Is the CCSD density matrix that of any state? HBF⁺ with F–B–H at 135°, (8e, 8o)

The model geometry is linear, with these bond lengths in Å: B–F 1.21; B–H 1.19. From there the angle F–B–H is set to 135°. H is the Coulomb Hamiltonian of 8 electrons in the 8 natural orbitals of a ¹A′ CASSCF/STO-3G solution, with 3 inner orbitals (3 a′) kept full. This finite model is defined by its integrals in double precision, and its lower bounds say nothing about the continuum.

Orbitals (Cs labels; main atomic weights):
1 (a′): σ(B–F); F 2p 72%, B 2s 13%
2 (a′): σ(B–H); B 2p 35%, F 2p 29%, H 1s 26%
3 (a″): π(B–F); F 2p 86%, B 2p 14%
4 (a′): mixed; F 2p 58%, B 2s 19%
5 (a′): in-plane π*(B–F); B 2p 56%, B 2s 23%
6 (a″): π*(B–F); B 2p 86%, F 2p 14%
7 (a′): σ*(B–F, B–H); B 2p 34%, B 2s 33%, H 1s 18%
8 (a′): σ*(B–F, B–H); B 2p 54%, H 1s 32%

The determinant Φ with occupations |22220000⟩ lies at −122.7165 hartree. E is H's lowest singlet eigenvalue, in millihartree (mEh) from there, and −E will be called the correlation energy. Which positivity conditions do the CCSD moments break, and does that take the CCSD energy below E?

Energy bounds are rounded outwards (lower ones down, upper ones up), and the Hartree–Fock, MP2, CCSD and CCSD(T) energies towards E. The bounds' gaps, and the percentages that follow, come from the printed numbers.

⟨H⟩ is linear in the one- and two-electron density matrices (the moments), so its minimum under conditions that every state obeys is a lower bound, here certified in interval arithmetic. The minimizing moments are called the optimum. With annihilators a, occupations n = a†a and their total N, ⟨B†B⟩ ≥ 0 for any linear combination B of monomials aa (D), a†a† (Q) or a†a (G). For aaa (T1) or a†aa (T2), the three-electron terms cancel in ⟨B†B + BB†⟩ ≥ 0. The moments are spin-invariant, and obey the sum rules ⟨X(N − 8)⟩ = ⟨XS_z⟩ = 0 for X = 1 or a†a.

Full CI (924 ¹A′ functions) gives a state Ψ with the leading weights |22220000⟩ 0.938, |22202000⟩ 0.010, |22111100⟩ 0.0087, |22020200⟩ 0.0052, |21211001⟩ 0.0048, |12120110⟩ 0.0038. Ψ proves E ≤ −101.720 and is numerically exact, so a lower bound's gap to that is its own slack. MP2, CCSD (iterated from the CISD amplitudes) and CCSD(T) are floating-point values for the same H, on the restricted Hartree–Fock solution that Φ relaxes to. Its HOMO–LUMO gap is 0.73 hartree. In mEh from Φ, it lies at −4.979, MP2 at −82.171, CCSD at −93.152 and CCSD(T) at −101.814.

The CCSD moments are symmetrized matrix elements between its left (Λ) and right states. They obey the sum rules and give its energy, but since the two states differ, squares need not be positive. Like the optima, they are uncertified. In this selection, n with no arrow counts both spins, and S is an orbital's spin.
rounded mean of | Ψ | CCSD | DQG+T1+T2 | DQG
n₁ | 1.983 | 1.986 | 1.983 | 1.979
n₂ | 1.971 | 1.975 | 1.971 | 1.968
n₃ | 1.964 | 1.977 | 1.964 | 1.958
n₄ | 1.952 | 1.965 | 1.952 | 1.944
n₅ | 0.053 | 0.038 | 0.053 | 0.063
n₆ | 0.039 | 0.026 | 0.039 | 0.044
n₇ | 0.021 | 0.017 | 0.021 | 0.024
n₈ | 0.017 | 0.016 | 0.017 | 0.019
a†₅↑a†₅↓a₄↓a₄↑ | −0.099 | −0.090 | −0.099 | −0.112
a†₆↑a†₆↓a₃↓a₃↑ | −0.071 | −0.063 | −0.072 | −0.075
a†₅↑a†₅↓a₂↓a₂↑ | −0.042 | −0.041 | −0.042 | −0.039
S₃·S₆ | −0.014 | −0.009 | −0.014 | −0.014
S₄·S₅ | −0.009 | −0.006 | −0.009 | −0.009

An eigenvalue is the least value of a condition's mean square over B with coefficients of norm 1. For the CCSD moments:
condition | eigenvalue | its operator B
D | −0.00010 | 0.64 a₅↓a₅↑ − 0.62 a₆↓a₆↑ − 0.26 a₇↓a₅↑ + 0.26 a₇↑a₅↓ + 0.18 a₈↓a₅↑ + …
Q | −0.00011 | 0.72 a†₄↑a†₄↓ − 0.40 a†₂↑a†₄↓ + 0.40 a†₂↓a†₄↑ − 0.31 a†₃↑a†₃↓ + 0.17 a†₂↑a†₂↓ + …
G | −0.00015 | 0.37 a†₃↑a₆↑ + 0.37 a†₃↓a₆↓ + 0.34 a†₁↑a₅↑ + 0.34 a†₁↓a₅↓ + 0.25 a†₂↑a₈↑ + …
T1 | above −10⁻⁵ | –
T2 | −0.00034 | 0.41 n₅↑a₄↑ + 0.26 a†₆↑a₅↑a₃↑ + 0.23 n₅↓a₄↑ − 0.20 n₄↓a₄↑ + 0.20 n₈↑a₄↑ + …

CCSD violates D, for example on orbitals 2 [σ(B–H)], 3 [π(B–F)], 4 [mixed], 5 [in-plane π*(B–F)] and 6 [π*(B–F)]. Take B₁ = a₃↑a₂↑, B₂ = a₄↑a₃↑ and B₃ = a₆↑a₅↑.
rounded mean of | Ψ | CCSD
B₁†B₁ = n₂↑n₃↑ | 0.96951 | 0.97692
B₂†B₂ = n₃↑n₄↑ | 0.96094 | 0.97172
B₃†B₃ = n₅↑n₆↑ | 0.00350 | 0.00126
B₁†B₂ = −n₃↑a†₂↑a₄↑ | 0.00139 | 0.00295
B₁†B₃ = a†₂↑a†₃↑a₆↑a₅↑ | 0.02934 | 0.02413
B₂†B₃ = a†₃↑a†₄↑a₆↑a₅↑ | 0.03424 | 0.02655
For B = B₁ + B₂ − 35B₃, the last column gives ⟨B†B⟩ = 0.97692 + 0.97172 + 1225×0.00126 + 2×0.00295 − 70×0.02413 − 70×0.02655 = −0.04956, against 1.77013 in Ψ.

CCSD violates Q, for example on orbitals 3 [π(B–F)], 4 [mixed], 5 [in-plane π*(B–F)], 6 [π*(B–F)] and 7 [σ*(B–F, B–H)]. Take B₁ = a†₆↑a†₇↑, B₂ = a†₅↑a†₆↑ and B₃ = a†₃↑a†₄↑.
rounded mean of | Ψ | CCSD
B₁†B₁ = (1−n₆↑)(1−n₇↑) = 1 − n₆↑ − n₇↑ + n₆↑n₇↑ | 0.97162 | 0.97923
B₂†B₂ = (1−n₅↑)(1−n₆↑) = 1 − n₅↑ − n₆↑ + n₅↑n₆↑ | 0.95793 | 0.96921
B₃†B₃ = (1−n₃↑)(1−n₄↑) = 1 − n₃↑ − n₄↑ + n₃↑n₄↑ | 0.00260 | 0.00090
B₁†B₂ = (1 − n₆↑)a†₅↑a₇↑ | 0.00074 | 0.00182
B₁†B₃ = a₇↑a₆↑a†₃↑a†₄↑ = a†₃↑a†₄↑a₇↑a₆↑ | 0.01696 | 0.01466
B₂†B₃ = a₆↑a₅↑a†₃↑a†₄↑ = a†₃↑a†₄↑a₆↑a₅↑ | 0.03424 | 0.02655
For B = B₁ + 2B₂ − 64B₃, the last column gives ⟨B†B⟩ = 0.97923 + 4×0.96921 + 4096×0.00090 + 4×0.00182 − 128×0.01466 − 256×0.02655 = −0.12353, against 4.51958 in Ψ.

CCSD violates G, for example on orbitals 2 [σ(B–H)], 3 [π(B–F)], 4 [mixed], 5 [in-plane π*(B–F)] and 6 [π*(B–F)]. Take B₁ = a†₆↑a₂↓, B₂ = a†₆↑a₄↓ and B₃ = a†₃↑a₅↓.
rounded mean of | Ψ | CCSD
B₁†B₁ = n₂↓(1−n₆↑) = n₂↓ − n₂↓n₆↑ | 0.968379 | 0.975953
B₂†B₂ = n₄↓(1−n₆↑) = n₄↓ − n₄↓n₆↑ | 0.961866 | 0.972287
B₃†B₃ = (1−n₃↑)n₅↓ = n₅↓ − n₃↑n₅↓ | 0.004826 | 0.002352
B₁†B₂ = (1 − n₆↑)a†₂↓a₄↓ | −0.001198 | −0.002737
B₁†B₃ = a†₂↓a₆↑a†₃↑a₅↓ = −a†₂↓a†₃↑a₆↑a₅↓ | −0.023807 | −0.019604
B₂†B₃ = a†₄↓a₆↑a†₃↑a₅↓ = a†₃↑a†₄↓a₆↑a₅↓ | 0.051840 | 0.043843
For B = B₁ − 2B₂ + 45B₃, the last column gives ⟨B†B⟩ = 0.975953 + 4×0.972287 + 2025×0.002352 + 4×0.002737 − 90×0.019604 − 180×0.043843 = −0.017251, against 3.119455 in Ψ.

The lower bounds L are:
conditions | L | gap over −E | seconds
DQ | −528.344 | 419% | 0.2
DQG | −112.463 | 11% | 0.3
DQG+T1 | −105.883 | 4.1% | 0.6
DQG+T1+T2 | −102.151 | 0.42% | 4.3
Each comes with an identity ⟨H⟩ − L = a sum of squares, which holds for any moments that obey the sum rules. Split by condition, the certificates found give, in mEh:
certificate | moments | D | Q | G | T1 | T2 | rounding | ⟨H⟩ − L
DQ | Ψ | 189.900 | 236.723 | – | – | – | 0.001 | 426.624
DQ | CCSD | 184.155 | 251.038 | – | – | – | −0.001 | 435.192
DQG | Ψ | 1.419 | 1.324 | 8.000 | – | – | 0.000 | 10.743
DQG | CCSD | 1.726 | 2.153 | 15.433 | – | – | −0.001 | 19.311
DQG+T1 | Ψ | 0.205 | 0.432 | 1.573 | 1.952 | – | 0.001 | 4.163
DQG+T1 | CCSD | 0.265 | 1.770 | 8.555 | 2.142 | – | −0.001 | 12.731
DQG+T1+T2 | Ψ | 0.009 | 0.048 | 0.054 | 0.014 | 0.306 | 0.000 | 0.431
DQG+T1+T2 | CCSD | 0.110 | 0.607 | 0.479 | 0.035 | 7.768 | 0.000 | 8.999

CCSD is at least 8.568 mEh above E (about 8.4% of −E), although no state has its moments. CCSD(T) lies within the last pair of printed bounds, which do not say on which side of E it is. MP2 is at least 19.549 mEh above E (about 19% of −E).